A waveguide of width 4 with one bulge

x | 0 | 3 | 9 | 13 | 15 | 21 | 24
ceiling | 4 | 5 | 4 | 4 | 5 | 3 | −1
floor | 0 | 1 | 2 | 0 | −1 | −3 | −5

Two hard walls run straight between these heights, and level beyond them. Bound the eigenvalues λₙ of −∇² below the continuum.

Bounds are rounded outwards (lower ones down, upper ones up), and all levels with the potential V are rounded down. Gaps and percentages come from the printed numbers, and those over 300% keep two significant digits.

The continuum's edge is π²/16 = 0.6168503. A cross-section of width w costs at least V = π²/w², so the lowest level of −f″ + Vf is a lower bound. Trial states f(x) times the local transverse ground state instead see W = V + (π²(a² + ab + b²)/3 + (a − b)²/4)/w², where a and b are the floor's and ceiling's slopes. So every level of −f″ + Wf is an upper bound (Born–Huang).

x | w | a, b | Ww²
0 to 3 | 4 | 1/3, 1/3 | 10π²/9 = 10.97
3 to 9 | 4 to 2 | 1/6, −1/6 | 109π²/108 + 1/36 = 9.989
9 to 13 | 2 to 4 | −1/2, 0 | 13π²/12 + 1/16 = 10.75
13 to 15 | 4 to 6 | −1/2, 1/2 | 13π²/12 + 1/4 = 10.94
15 to 21 | 6 | −1/3, −1/3 | 10π²/9 = 10.97
21 to 24 | 6 to 4 | −2/3, −4/3 | 55π²/27 + 1/9 = 20.22

At the energy edge − κ², the solution that decays on the left starts with f′/f = κ. By Sturm, a level lies lower exactly if f has a node or ends with f′/f < −κ. In unit steps, integrate with each step's least V at κ = 0.54, and with its largest W at κ = 0.45. The integration carries unrounded values.

to x | w there | least V | f′/f | largest W | f′/f
1 | 4 | 0.617 | 0.540 | 0.685 | 0.495
2 | 4 | 0.617 | 0.540 | 0.685 | 0.511
3 | 4 | 0.617 | 0.540 | 0.685 | 0.517
4 | 11/3 | 0.617 | 0.540 | 0.743 | 0.555
5 | 10/3 | 0.734 | 0.610 | 0.899 | 0.658
6 | 3 | 0.888 | 0.717 | 1.110 | 0.798
7 | 8/3 | 1.097 | 0.848 | 1.405 | 0.966
8 | 7/3 | 1.388 | 1.006 | 1.835 | 1.169
9 | 2 | 1.813 | 1.199 | 2.497 | 1.426
10 | 5/2 | 1.579 | 1.128 | 2.689 | 1.504
11 | 3 | 1.097 | 0.917 | 1.721 | 1.175
12 | 7/2 | 0.806 | 0.743 | 1.195 | 0.927
13 | 4 | 0.617 | 0.601 | 0.878 | 0.737
14 | 5 | 0.395 | 0.422 | 0.684 | 0.587
15 | 6 | 0.274 | 0.259 | 0.438 | 0.386
16 | 6 | 0.274 | 0.164 | 0.305 | 0.194
17 | 6 | 0.274 | 0.096 | 0.305 | 0.067
18 | 6 | 0.274 | 0.040 | 0.305 | −0.044
19 | 6 | 0.274 | −0.012 | 0.305 | −0.166
20 | 6 | 0.274 | −0.064 | 0.305 | −0.338
21 | 6 | 0.274 | −0.125 | 0.305 | −0.696
22 | 16/3 | 0.274 | −0.202 | 0.711 | −1.165
23 | 14/3 | 0.347 | −0.226 | 0.928 | −1162.6
24 | 4 | 0.453 | −0.132 | 1.263 | node

The first ends above −0.54 with no node, so no level is below 0.3252. The second has a node, so λ₁ ≤ 0.4144. These and finer steps give these levels, where with V only the first is a bound:

step | levels with V | with W
1 | 0.3332, 0.4939 | 0.4106
1/4 | 0.3405, 0.5160 | 0.4000
1/32 | 0.3429, 0.5231 | 0.3973

Cutting off a lead 1.5 widths down with a Robin wall of coefficient κ leaves a tail that costs at least its threshold minus κ². So λₙ is at least the smaller of that and the cut region's n-th level, which finite elements bound by Lehmann–Goerisch. The same functions, with tails that decay at the rate κ, give upper bounds. Binding is the edge minus the upper bound.

n | κ | lower | upper | binding/edge | gap/binding
1 | 0.4749 | 0.391272 | 0.391273 | 36.6% | 0.00044%
2 | 0.05933 | 0.6133265 | 0.6133281 | 0.57% | 0.045%

Neumann cuts at x = 0 and 24 leave level 3 at or above 0.7302, so exactly two levels lie below the edge. Of the binding energies of the first two, in steps of 1/32, V gives 121% and 2700%, and W gives 97% and nothing.